Lattice gas on the Shastry–Sutherland lattice, with a hard core, V₄, V₅, V₆ and V₇

The infinite Shastry–Sutherland lattice has sites (1,−2), (−2,−1), (2,1), (−1,2), repeated with periods (6,0) and (0,6), with metric R² = x² + y². Each site has an occupation n = 0 or 1, and H = Σ V nᵢnⱼ, counting each pair once, with couplings labelled by symmetry class. No two particles may form a pair of class 1, 2 or 3.

class | R² | example | pairs per site
1 | 8 | (4,−1) to (2,1) | 1/2
2 | 10 | (2,1) to (−1,2) | 2
3 | 20 | (−2,−1) to (2,1) | 1
4 | 32 | (1,−2) to (5,2) | 1/2
5 | 34 | (1,−2) to (−4,1) | 2
6 | 36 | (−4,1) to (2,1) | 2
7 | 58 | (−5,−2) to (2,1) | 2

Bound the least energy per site E₀ at each density θ from 0 to close packing, for (V₄, V₅, V₆, V₇) = (10, 11, 11, 4), (10, 9, 8, 1), (4, 3, 4, 3), (4, 3, 3, 1), (8, 2, 3, 6), (5, 4, 3, 3) and (6, −4, 1, 1).

With spatial averages θ = ⟨n⟩ and P = ⟨nᵢnⱼ⟩, the energy per site is E = (1/2)V₄P₄ + 2V₅P₅ + 2V₆P₆ + 2V₇P₇. An inequality that holds in every state of a small cluster can be averaged over all the cluster's symmetry images. That makes it a linear constraint on these moments in any configuration, periodic or not. Below, a, b, c, … are the values on a cluster's sites, in order, and brackets give the classes of their pairs. Coexisting domains of two structures attain the chord between their points (θ, E). Kanamori's method proves a chord to be E₀ by writing E minus the chord as a sum of nonnegative terms.

For (10, 11, 11, 4), E = 5P₄ + 22P₅ + 22P₆ + 8P₇. A search of periodic cells suggests these structures, with moments (θ, P₄, P₅, P₆, P₇):
I: the empty lattice; (0, 0, 0, 0, 0); E = 0
II: particles only where x + y ≡ 1 mod 12 (8-site cell); (1/8, 0, 0, 0, 0); E = 0
III: particles only where 4x + y ≡ 0, 5 mod 15 (20-site cell); (3/20, 0, 0, 0, 1/20); E = 2/5
IV: particles only where x − y ≡ 1, 2 mod 9 (12-site cell); (1/6, 1/6, 0, 0, 0); E = 5/6
V: particles only at (4,−7), (−1,−4), (7,−2), (2,1), (−7,2), (−2,5), (8,7), (−5,10), with periods (18,0), (0,18) (36-site cell); (2/9, 2/9, 1/9, 0, 0); E = 32/9
VI: particles only where x − y ≡ 2 mod 3 (4-site cell); (1/4, 0, 0, 1/4, 0); E = 11/2

Chord I–II is exact, as E = 5P₄ + 22P₅ + 22P₆ + 8P₇ ≥ 0.
On the 10-site cluster a (1,−2), b (−2,−1), c (−4,1), d (2,1), e (−1,2), f (5,2), g (1,4), k (−2,5), l (4,5), m (2,7), add these lines, whose means follow the arrows:
  −2(a + b + d + e + f + g + k + l) → −16θ
  2(af + dk) → 4P₄
  2(ac + bg + el + fm) → 8P₅
  2(ag + bk + ef + kl) + cd + dm → 10P₆
  2(ak + al + bf + fk) → 8P₇
  2bl − 2cm → 0, in a further class 9, with R² = 72
Over 49 allowed states the least sum is −2, so L₁ = 1 − 8θ + 2P₄ + 4P₅ + 5P₆ + 4P₇ ≥ 0.
Chord II–III is exact, as E − (16θ − 2) = 2L₁ + P₄ + 14P₅ + 12P₆ ≥ 0.
On the 7-site cluster a (1,−2), b (−2,−1), c (4,−1), d (2,1), e (−1,2), f (5,2), g (1,4) [ab, ac, ad, ae, bd, be, cd, cf, de, df, dg, eg, fg excluded; af in class 4; bg, ce, cg in 5; ag, bc, ef in 6; bf in 7], the integer N = a+b+c+d+e+f+g has ⟨N⟩ = 7θ and ⟨N²⟩ = 7θ + 2P₄ + 6P₅ + 6P₆ + 2P₇, so (N−1)(N−2) ≥ 0 gives L₂ = 1 − 7θ + P₄ + 3P₅ + 3P₆ + P₇ ≥ 0.
Chord III–IV is exact, as E − (26θ − 7/2) = (3/2)L₁ + 2L₂ + 10P₅ + (17/2)P₆ ≥ 0.
On (1,−2), (5,2) [in class 4], L₃ = ⟨b(1−a)⟩ = θ − P₄ ≥ 0.
Chord IV–V is exact, as E − (49θ − 22/3) = (22/3)L₂ + (7/3)L₃ + (2/3)P₇ ≥ 0.
On a (1,−2), b (−2,−1), c (2,1), d (−1,2), e (1,4) [ab, ac, ad, bc, bd, cd, ce, de excluded; be in 5; ae in 6], N = a+b+c+d+e has ⟨N⟩ = 5θ and ⟨N²⟩ = 5θ + 2P₅ + 2P₆, so (N−1)(N−2) ≥ 0 gives L₄ = 1 − 5θ + P₅ + P₆ ≥ 0.
Chord V–VI is exact, as E − (70θ − 12) = 5L₂ + 7L₄ + 3P₇ ≥ 0.
On (−4,1), (2,1), (1,4) [bc excluded; ac in 5; ab in 6], (b+c−a)(b+c−a−1) ≥ 0 gives L₅ = θ − P₅ − P₆ ≥ 0.
Also 1/4 − θ = (1/4)L₄ + (1/4)L₅, so VI is close-packed.

So at chemical potential μ the ground state has θ = 1/8 for 0 < μ < 16, θ = 3/20 for 16 < μ < 26, θ = 1/6 for 26 < μ < 49 and θ = 2/9 for 49 < μ < 70. A linear program at fixed θ also bounds E₀, starting from the range that the one-site moment leaves each term alone (Fréchet's inequalities). The table gives its bound at the θ of II, III, IV, V and VI as larger clusters are admitted, and the worst gap there, relative to |E| = 11/2 of VI.

θ | 1/8 | 3/20 | 1/6 | 2/9 | 1/4 | gap
each term alone (Fréchet) | 0 | 0 | 0 | 0 | 0 | 100%
plus L on ≤ 3 sites | 0 | 0 | 0 | 0 | 0 | 100%
plus L on ≤ 5 sites | 0 | 0 | 0 | 22/9 | 11/2 | 20%
plus L on ≤ 7 sites | 0 | 1/4 | 5/6 | 32/9 | 11/2 | 2.7%
plus L on ≤ 10 sites | 0 | 2/5 | 5/6 | 32/9 | 11/2 | 0

For (10, 9, 8, 1), E = 5P₄ + 18P₅ + 16P₆ + 2P₇. The candidates are:
I: θ = 0, E = 0
II: θ = 1/8, E = 0
III: θ = 3/20, E = 1/10
VII: particles only where y ≡ 1, 8 mod 15 (20-site cell); (1/5, 0, 0, 1/10, 1/10); E = 9/5
VI: θ = 1/4, E = 4

Chord I–II is exact, as E = 5P₄ + 18P₅ + 16P₆ + 2P₇ ≥ 0.
Chord II–III is exact, as E − (4θ − 1/2) = (1/2)L₁ + 4P₄ + 16P₅ + (27/2)P₆ ≥ 0.
On the sites of L₁, add:
  −(c + d + e + g + k + m) → −6θ
  dk → P₄
  ac + cg + em + fm → 4P₅
  bk + cd + dm + kl → 4P₆
  −(al + bf) → −2P₇
  cm − bl → 0, in class 9
Over 49 allowed states the least sum is −1, so L₆ = 1 − 6θ + P₄ + 4P₅ + 4P₆ − 2P₇ ≥ 0.
Chord III–VII is exact, as E − (34θ − 5) = 4L₂ + L₆ + 2P₅ ≥ 0.
On a (−5,−2), b (1,−2), c (2,1), d (−1,2) [bc, bd, cd excluded; ad in 4; ab in 6; ac in 7], N = b+c+d−a has ⟨N⟩ = 2θ and ⟨N²⟩ = 4θ − 2P₄ − 2P₆ − 2P₇, so N(N−1) ≥ 0 gives L₇ = θ − P₄ − P₆ − P₇ ≥ 0.
On a (1,−2), b (4,−1), c (2,1), d (−1,2), e (5,2), f (1,4) [ab, ac, ad, bc, be, cd, ce, cf, df, ef excluded; ae in 4; bd, bf in 5; af, de in 6], N = a+b+c+d+e+f has ⟨N⟩ = 6θ and ⟨N²⟩ = 6θ + 2P₄ + 4P₅ + 4P₆, so (N−1)(N−2) ≥ 0 gives L₈ = 1 − 6θ + P₄ + 2P₅ + 2P₆ ≥ 0.
Chord VII–VI is exact, as E − (44θ − 7) = 4L₂ + 2L₇ + 3L₈ ≥ 0.
So θ = 1/8 for 0 < μ < 4, θ = 3/20 for 4 < μ < 34 and θ = 1/5 for 34 < μ < 44.

For (4, 3, 4, 3), E = 2P₄ + 6P₅ + 8P₆ + 6P₇. The candidates are:
I: θ = 0, E = 0
II: θ = 1/8, E = 0
IV: θ = 1/6, E = 1/3
V: θ = 2/9, E = 10/9
VI: θ = 1/4, E = 2

Chord I–II is exact, as E = 2P₄ + 6P₅ + 8P₆ + 6P₇ ≥ 0.
Chord II–IV is exact, as E − (8θ − 1) = L₁ + 2P₅ + 3P₆ + 2P₇ ≥ 0.
Chord IV–V is exact, as E − (14θ − 2) = 2L₂ + 2P₆ + 4P₇ ≥ 0.
On a (1,−2), b (−2,−1), c (4,−1), d (2,1), e (−1,2), f (5,2) [ab, ac, ad, ae, bd, be, cd, cf, de, df excluded; af in 4; ce in 5; bc, ef in 6; bf in 7], N = a+b+c+d+e+f has ⟨N⟩ = 6θ and ⟨N²⟩ = 6θ + 2P₄ + 2P₅ + 4P₆ + 2P₇, so (N−1)(N−2) ≥ 0 gives L₉ = 1 − 6θ + P₄ + P₅ + 2P₆ + P₇ ≥ 0.
Chord V–VI is exact, as E − (32θ − 6) = 4L₄ + 2L₉ + 4P₇ ≥ 0.
So θ = 1/8 for 0 < μ < 8, θ = 1/6 for 8 < μ < 14 and θ = 2/9 for 14 < μ < 32. At θ = 1/4 the linear program's bound, with Fréchet's inequalities always kept, drops from 2 to 3/2 without L₉. No other single L matters there.

For (4, 3, 3, 1), E = 2P₄ + 6P₅ + 6P₆ + 2P₇. The candidates are:
I: θ = 0, E = 0
II: θ = 1/8, E = 0
III: θ = 3/20, E = 1/10
VI: θ = 1/4, E = 3/2

Chord I–II is exact, as E = 2P₄ + 6P₅ + 6P₆ + 2P₇ ≥ 0.
Chord II–III is exact, as E − (4θ − 1/2) = (1/2)L₁ + P₄ + 4P₅ + (7/2)P₆ ≥ 0.
Chord III–VI is exact, as E − (14θ − 2) = 2L₂ ≥ 0.
So θ = 1/8 for 0 < μ < 4 and θ = 3/20 for 4 < μ < 14.

For (8, 2, 3, 6), E = 4P₄ + 4P₅ + 6P₆ + 12P₇. The candidates are:
I: θ = 0, E = 0
II: θ = 1/8, E = 0
VIII: particles only where 3x + 2y ≡ 1, 2, 10 mod 30 (20-site cell); (3/20, 0, 1/20, 0, 0); E = 1/5
VI: θ = 1/4, E = 3/2

Chord I–II is exact, as E = 4P₄ + 4P₅ + 6P₆ + 12P₇ ≥ 0.
Chord II–VIII is exact, as E − (8θ − 1) = L₁ + 2P₄ + P₆ + 8P₇ ≥ 0.
On a (1,−2), b (−2,−1), c (2,1), d (−1,2), e (5,2), f (1,4), g (−2,5) [ab, ac, ad, bc, bd, cd, ce, cf, df, dg, ef, fg excluded; ae, cg in 4; bf in 5; af, bg, de in 6; ag, be, eg in 7], N = a+b+c+d+e+f+g has ⟨N⟩ = 7θ and ⟨N²⟩ = 7θ + 4P₄ + 2P₅ + 6P₆ + 6P₇, so (N−1)(N−2) ≥ 0 gives L₁₀ = 1 − 7θ + 2P₄ + P₅ + 3P₆ + 3P₇ ≥ 0.
On a (2,−5), b (−1,−4), c (−5,−2), d (1,−2), e (−2,−1), f (4,−1), g (−4,1), k (2,1), l (−1,2), m (5,2), o (1,4), p (−2,5), add:
  −(a + b + c + f + g + m + o + p) − 2(d + e + k + l) → −16θ
  ae + cl + dm + kp → 4P₄
  bf + bg + bk + dg + eo + fl + fo + go → 8P₅
  ak + bl + cd + do + ef + ep + gk + lm → 8P₆
  ac + al + am + ck + cp + dp + em + mp → 8P₇
Over 99 allowed states the least sum is −2, so L₁₁ = 1 − 8θ + 2P₄ + 4P₅ + 4P₆ + 4P₇ ≥ 0.
Chord VIII–VI is exact, as E − (13θ − 7/4) = L₁₀ + (3/4)L₁₁ + (1/2)P₄ + 6P₇ ≥ 0.
So θ = 1/8 for 0 < μ < 8 and θ = 3/20 for 8 < μ < 13.

For (5, 4, 3, 3), E = (5/2)P₄ + 8P₅ + 6P₆ + 6P₇. The candidates are:
I: θ = 0, E = 0
II: θ = 1/8, E = 0
IV: θ = 1/6, E = 5/12
VI: θ = 1/4, E = 3/2

Chord I–II is exact, as E = (5/2)P₄ + 8P₅ + 6P₆ + 6P₇ ≥ 0.
Chord II–IV is exact, as E − (10θ − 5/4) = (5/4)L₁₁ + 3P₅ + P₆ + P₇ ≥ 0.
Chord IV–VI is exact, as E − (13θ − 7/4) = L₇ + (7/4)L₁₁ + P₅ ≥ 0.
So θ = 1/8 for 0 < μ < 10 and θ = 1/6 for 10 < μ < 13.

For (6, −4, 1, 1), E = 3P₄ − 8P₅ + 2P₆ + 2P₇. The candidates are:
I: θ = 0, E = 0
IX: particles only at (4,−7), (−1,−4), (7,−2), (2,1), (−7,8), (−2,11), (8,13), (−5,16), with periods (18,0), (0,30) (60-site cell); (2/15, 0, 1/15, 0, 0); E = −8/15
X: particles only where 4x + y ≡ 2, 4, 21 mod 36 (24-site cell); (1/6, 0, 1/12, 0, 1/24); E = −7/12
XI: particles only where 4x + 3y ≡ 1, 17, 20, 28 mod 30 (20-site cell); (1/5, 0, 1/10, 0, 1/10); E = −3/5
XII: particles only where y ≡ 1, 8 mod 12 (8-site cell); (1/4, 0, 1/8, 1/8, 1/8); E = −1/2

On (4,−1), (−1,2), (1,4) [bc excluded; ab, ac in 5], (b+c−a)(b+c−a−1) ≥ 0 gives L₁₂ = θ − 2P₅ ≥ 0.
Chord I–IX is exact, as E + 4θ = 4L₁₂ + 3P₄ + 2P₆ + 2P₇ ≥ 0.
On a (1,−8), b (2,−5), c (8,−5), d (5,−4), e (−5,−2), f (1,−2), g (7,−2), k (−2,−1), l (4,−1), m (2,1), o (8,1), p (−1,2), r (5,2), s (11,2), t (1,4), u (−2,5), v (4,5), w (5,8), add:
  2(d + g + p + t) − 2(a + c + e + l + m + s + u + w) − 4(b + k + o + v) − 6(f + r) → −36θ
  8(bk + ov) + 4fr + 2(ad + cl + ep + gs + mu + tw) → 32P₄
  −4(bg + do + kt + pv) − 8(dm + gm + lp + lt) → −48P₅
  8(bm + kl + lv + mo) + 2(af + bc + co + ef + ku + rs + rw + uv) − (dr + fg + ft + pr) → 44P₆
  2(ac + ak + al + be + bp + br + cf + cr + cs + dk + em + eu + fo + fu + fv + gv + kr + ls + mw + ot + ow + ru + sv + uw) → 48P₇
  2(ae + bo + kv + sw) − 4(dp + gt) → 0, in class 9
  2(ag + ds + et + pw) − 4(cm + lu) → 0, in a further class 9′, with R² = 72
Over 1,956 allowed states the least sum is −8, so L₁₃ = 2 − 9θ + 8P₄ − 12P₅ + 11P₆ + 12P₇ ≥ 0.
Chord IX–X is exact, as E − (−(3/2)θ − 1/3) = 3L₁₂ + (1/6)L₁₃ + (5/3)P₄ + (1/6)P₆ ≥ 0.
On a (2,−5), b (1,−2), c (−2,−1), d (4,−1), e (2,1), f (8,1), g (−1,2), k (5,2), l (1,4), m (4,5), add:
  −(a + b + d + e + f + k) → −6θ
  ac + bk + fm → 3P₄
  −(cl + gm) → −2P₅
  ae + cd + dm + ef → 4P₆
  ag + ak + bf + fl → 4P₇
  af − cm → 0, in class 9
Over 57 allowed states the least sum is −1, so L₁₄ = 1 − 6θ + 3P₄ − 2P₅ + 4P₆ + 4P₇ ≥ 0.
Chord X–XI is exact, as E − (−(1/2)θ − 1/2) = (7/2)L₁₂ + (1/2)L₁₄ + (3/2)P₄ ≥ 0.
On a (1,−2), b (2,1), c (−1,2), d (5,2), e (1,4), f (−2,5) [ab, ac, bc, bd, be, ce, cf, de, ef excluded; ad, bf in 4; ae, cd in 6; af, df in 7], N = a+b+c+d+e+f has ⟨N⟩ = 6θ and ⟨N²⟩ = 6θ + 4P₄ + 4P₆ + 4P₇, so (N−1)(N−2) ≥ 0 gives L₁₅ = 1 − 6θ + 2P₄ + 2P₆ + 2P₇ ≥ 0.
Chord XI–XII is exact, as E − (2θ − 1) = 4L₁₂ + L₁₅ + P₄ ≥ 0.
So θ = 2/15 for −4 < μ < −3/2, θ = 1/6 for −3/2 < μ < −1/2 and θ = 1/5 for −1/2 < μ < 2. At θ = 1/5 the linear program's bound drops from −3/5 to −37/30 without L₁₂. No other single L matters there.

The searches whose results were kept took 0.8 s, with candidate clusters and inequalities already listed.